A moment hierarchy for spins 2 on a truncated triangular prism

All 18 sites have spin s = 2. H = Σ J Sᵢ·Sⱼ over 27 bonds:
J = 1 on the path 1–2–…–18, 1–14, 1–15, 2–4, 3–9, 5–7, 6–18, 8–10, 11–13, 12–17, 16–18
It has 3.8×10¹² states and 12 site symmetries. Enclose its ground-state energy E₀.

Bounds are rounded outwards (lower ones down, upper ones up). Gaps and percentages come from the printed bounds.

Luttinger–Tisza. The matrix J has det(x − J) = x³(x + 2)⁴(x − 3)(x² − x − 4)(x² − x − 3)²(x² − x − 1)². Its lowest eigenvalue is −2 (4-fold), so J + μ ⪰ 0 for μ = 2. Then H + ½Σ μSᵢ² is a sum of squares, and E₀ ≥ −½Σ μ s(s+1) = −½(18×2×6) ≥ −108.000. With s² instead, unentangled states have ⟨H⟩ ≥ −72.000.

Or split H into solvable pieces and their symmetry images, and add up the minima. S(A) sums the spins on the sites A:
  0.5 S(1,14,15)² ≥ 0; likewise S(2,3,4)², S(5,6,7)², S(8,9,10)², S(11,12,13)² and S(16,17,18)²
  S₁·S₂ ≥ −2×(2 + 1) = −6; likewise S₆·S₁₈ and S₁₀·S₁₁
  S₃·S₉ ≥ −2×(2 + 1) = −6; likewise S₄·S₅, S₇·S₈, S₁₂·S₁₇, S₁₃·S₁₄ and S₁₅·S₁₆
Subtract the squares' s(s+1) terms, 9×6 = 54. So E₀ ≥ −3×6 − 6×6 − 54 = −108.

Matrix-product states of spin 0 keeping 10, 30, 100 and 300 multiplets (46 s) certify E₀ ≤ −81.288, −84.997, −86.512 and −86.703. From below, minimize ⟨H⟩ over moments that obey ⟨O†O⟩ ≥ 0 for O in a growing span of operators, and two commutator conditions that any ground state meets. Quadratics are Sᵢ·Sⱼ, Sᵢ×Sⱼ and the symmetric traceless tensors SᵢᵃSⱼᵇ (also with i = j). Gaps are relative to the best trial energy, −86.703:
  the identity and the 18 spins, which is Luttinger–Tisza with the best μ (18 moments, <0.1 s): E₀ ≥ −108.000, gap 25%
  + quadratics on the 27 bonds (177 moments, 0.1 s): E₀ ≥ −90.467, gap 4.3%
  + quadratics on 63 pairs within distance 2 (532 moments, 0.7 s): E₀ ≥ −89.710, gap 3.5%
  + quadratics on all 153 pairs (1068 moments, 5 s): E₀ ≥ −89.553, gap 3.3%
  + ⟨[H, Sᵢ·Sⱼ×Sₖ]⟩ = 0 (1068 moments, 5 s): E₀ ≥ −89.524, gap 3.3%
  + ⟨[O†, [H, O]]⟩ ≥ 0 (1068 moments, 13 s): E₀ ≥ −89.074, gap 2.7%
  + Sᵢ(Sⱼ·Sₖ) and Sᵢ·Sⱼ×Sₖ on connected sites (2565 moments, 28 s): E₀ ≥ −87.949, gap 1.4%
So −4.8861 ≤ E₀/18 ≤ −4.8168. Entanglement gains at least −72 + 86.703 = 14.703, and the enclosure's width, 1.246, is 8.5% of that.

The quadratics gain 18.447 in reaching −89.553. That bound falls to −90.592 (6% of the gain lost) without Sᵢ·Sⱼ, falls to −103.458 (75% of the gain lost) without Sᵢ×Sⱼ and falls to −89.564 (under 1% of the gain lost) without the tensors.

Uncertified mean ⟨Sᵢ·Sⱼ⟩ in the last relaxation (trial state in brackets), for 87 of the 153 pairs:
  distance 1: −4.92 (−4.84) on 3 pairs like 1–2, −2.40 (−2.35) on 12 pairs like 1–14, −2.46 (−2.49) on 6 pairs like 3–4, −4.94 (−4.84) on 6 pairs like 3–9
  distance 2: 1.85 (1.76) on 12 pairs like 1–3, 1.85 (1.68) on 12 pairs like 1–13, 1.93 (1.97) on 12 pairs like 3–5
  distance 3: −1.77 (−1.57) on 12 pairs like 1–5
  distance 4: 1.63 (1.42) on 6 pairs like 1–6
  distance 5: −0.59 (0.06) on 6 pairs like 3–17
The pieces' gap of 25% arises as the trial state's unrounded correlations give 0.5 S(1,14,15)² ≈ 1.8 against 0, S₁·S₂ ≈ −4.8 against −6 and S₃·S₉ ≈ −4.8 against −6.

With ⟨H⟩ at most the trial energy, quadratics and commutators certify that in any ground state ⟨Sᵢ·Sⱼ⟩, averaged over the 12 pairs like 1–14, is in [−3.35, −1.48], out of [−6, 4]. Likewise S(S+1) ≤ 17, so the total spin is at most 3.